Cutting an open sawtooth chain of 6 triangles into fragments: lower bounds in the attractive Hubbard model

The 13 sites have one orbital each, and the 18 bonds are 1–2–…–7, 1–8, 2–8, 2–9, 3–9, 3–10, 4–10, 4–11, 5–11, 5–12, 6–12, 6–13 and 7–13. The Hamiltonian is H = −Σ tᵢⱼhᵢⱼ + U Σ nᵢ↑nᵢ↓, where hᵢⱼ = Σσ (c†ᵢσ cⱼσ + h.c.) hops along a bond. The hopping tᵢⱼ is 1.5 on 2–9 and 6–12, and 1 on the other bonds, with U = −6.

We bound E₀, the lowest energy of this finite lattice model with 13 electrons, using interacting pieces of at most five sites.

Bounds are rounded outwards (lower ones down, upper ones up). Gaps and percentages come from the printed numbers.

From above, the best determinant found gives −43.017 and a matrix-product state of bond dimension 200 gives E₀ ≤ −45.409, with a hopping energy of −14.5. For a lower bound, put xᵢ = nᵢ − 1 and qᵢ = xᵢ²/2. Since Σxᵢ = 0, the on-site terms equal −6Σqᵢ, and any multiple μΣxᵢ can be subtracted. If H is cut into pieces, E₀ is at least the sum of their lowest eigenvalues, each taken over all electron numbers N and spins S (Anderson's bound).

Start with the triangles. Each term is shared equally among those of the six pieces that contain it. Here μ = 0.6. Like pieces share a row.

piece | how many | N, S | energy ≥
−(h₁₂ + h₁₈ + h₂₈) − 6(q₁ + q₈) − 3q₂ − 0.6(x₁ + x₈) − 0.3x₂ | 2 | 4, 0 | −9.190
−(h₂₃ + h₃₉) − 1.5h₂₉ − 3(q₂ + q₃) − 6q₉ − 0.3(x₂ + x₃) − 0.6x₉ | 2 | 2, 0 | −8.258
−(h₃₄ + h₃,₁₀ + h₄,₁₀) − 3(q₃ + q₄) − 6q₁₀ − 0.3(x₃ + x₄) − 0.6x₁₀ | 2 | 4, 0 | −7.704

So E₀ ≥ −2×9.190 − 2×8.258 − 2×7.704 = −50.304. The pieces' ground states disagree: ⟨q₂⟩ is 0.364 in {2, 3, 9} but 0.444 in {1, 2, 8} (the symmetry-averaged trial state has 0.376). Moving a little of a term to the piece where it contributes the higher energy raises the sum.

The next table tunes the shares, then adds a free-electron piece that spans the whole graph (its minimum is −Σ|one-electron levels|), and then lets overlapping pieces trade terms Sᵢ·Sⱼ, xᵢxⱼ and longer hops that cancel in the sum. Each entry has its own tuned μ. A piece that lies inside a larger one is dropped.

pieces | how many | sites in each | equal | tuned | free piece | trades | gap/hopping energy | seconds
bonds | 18 | 2 | −62.40 | −62.22 | −55.14 | −55.14 | 67% | 0.7
stars (a site and its neighbours) | 5 | 5 | −48.26 | −47.31 | −47.31 | −47.22 | 12% | 2.4
connected triples | 26 | 3 | −54.44 | −49.71 | −49.58 | −49.47 | 28% | 2.4
triangles | 6 | 3 | −50.14 | −49.79 | −49.60 | −49.60 | 29% | 0.4
connected sets of four | 36 | 4 | −53.29 | −48.27 | −48.27 | −48.12 | 19% | 5.7

For the stars, the three steps remove 33%, 0% and 3% of the equal shares' gap.

Here is a whole certificate on the stars, with the shares from the column “tuned” rounded. Here μ = 0.35. Copies are images under the symmetries of H. A piece's slack is its mean in the symmetry-averaged trial state less its bound.

piece | copies | N, S | energy ≥ | slack
−(h₁₂ + h₁₈ + h₂₈) − 0.5h₂₃ − 1.15h₂₉ − 0.3h₃₉ − 6(q₁ + q₈) − 5.75q₂ + 0.15q₃ − 3.5q₉ − 0.35(x₁ + x₈) − 0.2x₂ − 0.1x₃ − 0.15x₉ | 2 | 6, 0 | −12.788 | 0.149
−0.5h₂₃ − 0.35h₂₉ − 0.45h₃₄ − 0.7h₃₉ − 0.75h₃,₁₀ − 0.25h₄,₁₀ − 0.25q₂ − 6.15q₃ + 0.15q₄ − 2.5q₉ − 3q₁₀ − 0.15(x₂ + x₁₀) − 0.2(x₃ + x₉) − 0.05x₄ | 2 | 6, 0 | −7.161 | 0.469
−0.55(h₃₄ + h₄₅) − 0.25(h₃,₁₀ + h₅,₁₁) − 0.75(h₄,₁₀ + h₄,₁₁) − 6.3q₄ − 3(q₁₀ + q₁₁) − 0.05(x₃ + x₅) − 0.25x₄ − 0.2(x₁₀ + x₁₁) | 1 | 6, 0 | −7.491 | 0.744

So E₀ ≥ −2×12.788 − 2×7.161 − 7.491 = −47.389. The slacks of all copies add up to 1.980, which is this certificate's gap, and 47% of that lies in the piece on {2, 3, 4, 9, 10} and its image. The best entry in the table of all the cuts gives −47.22 ≤ E₀ ≤ −45.409.